A ground-state bootstrap for a spin-½ chain with XZX, YXY and XZ terms

Each site n ∈ ℤ has a spin ½, with Pauli matrices Xₙ, Yₙ, Zₙ, and

H = Σₙ [XₙZₙ₊₁Xₙ₊₂ + 2 YₙXₙ₊₁Yₙ₊₂ − 1.5 XₙZₙ₊₁].

Without a trial state, bound ⟨XₙZₙ₊₁⟩ and the energy per site, e, in every translation-invariant ground state.

Bounds are rounded outwards (lower ones down, upper ones up). Widths and percentages come from the printed bounds.

A ground state is stationary and no local operator A can lower its energy, so ⟨[H, A]⟩ = 0 and ⟨A†[H, A]⟩ ≥ 0. Here

[H, Xₙ] = 2i(−1.5Xₙ₋₁Yₙ − 2Yₙ₋₂Xₙ₋₁Zₙ + Xₙ₋₁YₙXₙ₊₁ − 2ZₙXₙ₊₁Yₙ₊₂),
[H, Yₙ] = 2i(1.5Xₙ₋₁Xₙ − 1.5ZₙZₙ₊₁ + Xₙ₋₂Zₙ₋₁Zₙ − Xₙ₋₁XₙXₙ₊₁ + 2Yₙ₋₁ZₙYₙ₊₁ + ZₙZₙ₊₁Xₙ₊₂),
[H, Zₙ] = 2i(1.5YₙZₙ₊₁ − Xₙ₋₂Zₙ₋₁Yₙ + 2Yₙ₋₂Xₙ₋₁Xₙ − 2Yₙ₋₁YₙYₙ₊₁ + 2XₙXₙ₊₁Yₙ₊₂ − YₙZₙ₊₁Xₙ₊₂).

A semidefinite program over locally translation-invariant density matrices on four spins gives only ⟨XₙZₙ₊₁⟩ ≥ −0.708. Each line adds one equation, or the real part of one inequality, rescaled and with its strings translated to the origin. It was picked for its gain and brevity, from up to 12 violated ones tried at that step. Its value at the previous optimum and the program's new bound follow. Any last steps that gained almost nothing are left out.
- A = X₂ + 2iX₁Y₂: ⟨8X₁ + 39X₁Z₂ − 18X₁Z₂X₃ − 24Y₁X₂Y₃⟩ ≥ 12 (was −27.58), and now ⟨XₙZₙ₊₁⟩ ≥ −0.417.
- A = Y₁: ⟨3X₁X₂ − 3Z₁Z₂ − 2X₁X₂X₃ + 2X₁Z₂Z₃ + 4Y₁Z₂Y₃ + 2Z₁Z₂X₃⟩ = 0 (was 0.82), and now ⟨XₙZₙ₊₁⟩ ≥ −0.408.
- A = Y₁X₂: ⟨2X₁X₂ − 3X₁X₂X₃ − 2X₁Z₂Z₃X₄ + 4Y₁Z₂X₃Y₄⟩ = 0 (was −1.33), and now ⟨XₙZₙ₊₁⟩ ≥ −0.378.

Starting afresh from ⟨XₙZₙ₊₁⟩ ≤ 0.708:
- A = 2Z₁X₂ − iZ₁Y₂: ⟨3X₁Z₂ − 14X₁Z₂X₃ − 56Y₁X₂Y₃ − 8X₁Z₂X₃Z₄ − 16Y₁X₂Y₃Z₄⟩ ≥ 0 (was −5.88), and now ⟨XₙZₙ₊₁⟩ ≤ 0.704.
- A = Y₁X₂ − 2iZ₁X₂ − Z₁Y₂: ⟨X₁Z₂ + 2X₁Y₂Y₃ + 9X₁Z₂X₃ + 30Y₁X₂Y₃ + 2X₁Z₂Z₄ + 8X₁Y₂X₃Y₄ + 4X₁Z₂X₃Z₄ + 8Y₁X₂Y₃Z₄⟩ ≤ 0 (was 1.96), and still ⟨XₙZₙ₊₁⟩ ≤ 0.704.
- A = Z₁Y₂: ⟨4Y₁Y₂ − 2X₁Z₃ + 3Z₁Z₂Z₃ + 2X₁Z₂Y₃Y₄ − 4Y₁X₂X₃Y₄ − 2Z₁Z₂Z₃X₄⟩ = 0 (was 1.13), and now ⟨XₙZₙ₊₁⟩ ≤ 0.702.

Starting afresh from e ≤ 2.506:
- A = Y₂ − iX₁X₂: ⟨2X₁ + 6X₁Z₂ + 2X₁Y₂Y₃ − 5X₁Z₂X₃ − 10Y₁X₂Y₃ − 4Z₁Y₂Y₃⟩ ≥ 3 (was −13.94), and now e ≤ 0.217.
- A = X₂ + iX₁Y₂: ⟨2X₁ + 6X₁Z₂ − 3X₁Z₂X₃ − 6Y₁X₂Y₃⟩ ≥ 3 (was −0.90), and now e ≤ −0.223.
- A = Y₂ + 2Z₁Y₂: ⟨9X₁Z₂ − 4X₁X₃ − 15X₁Z₂X₃ − 18Y₁X₂Y₃ + 6Z₁X₂Z₃ − 4Z₁X₂Z₃X₄⟩ ≥ 0 (was −5.12), and now e ≤ −0.340.

The state may be averaged over complex conjugation and over the Pauli strings that commute with H, which settles many equations. With the remaining ones that fit the window (for single strings A within it), and the inequalities of all A on k adjacent spins, the bounds are as follows. Widths are those of e, relative to the estimate |e| ≈ 2.25018 from the trial state below.

spins | k | equations | ⟨XₙZₙ₊₁⟩ | e | width / |e| | time
3 | 1 | 1 | −0.681 to 0.708 | −2.960 to 0.184 | 140% | 0.07 s
4 | 2 | 5 | −0.337 to 0.696 | −2.458 to −0.563 | 84% | 0.2 s
5 | 3 | 22 | 0.023 to 0.626 | −2.449 to −1.253 | 53% | 2 s
6 | 3 | 92 | 0.091 to 0.594 | −2.289 to −1.285 | 45% | 19 s

A matrix-product state of bond dimension 32 has ⟨XₙZₙ₊₁⟩ = 0.2614 and proves e ≤ −2.25018. On five spins:

conditions | ⟨XₙZₙ₊₁⟩
equations only | −0.650 to 0.650
equations, k = 1 | −0.523 to 0.650
equations, k = 2 | −0.219 to 0.646
equations, k = 3 | 0.023 to 0.626
e ≤ −2.25018 only | 0.009 to 0.509
equations, k = 3, e ≤ −2.25018 | 0.163 to 0.426

On five spins positivity alone gives e ≥ −2.449, and commutators add nothing to these digits. Without a trial state, the best bounds are 0.091 ≤ ⟨XₙZₙ₊₁⟩ ≤ 0.594 and −2.289 ≤ e ≤ −1.285. They come from the first table's row for six spins. The programs' certificates are not printed.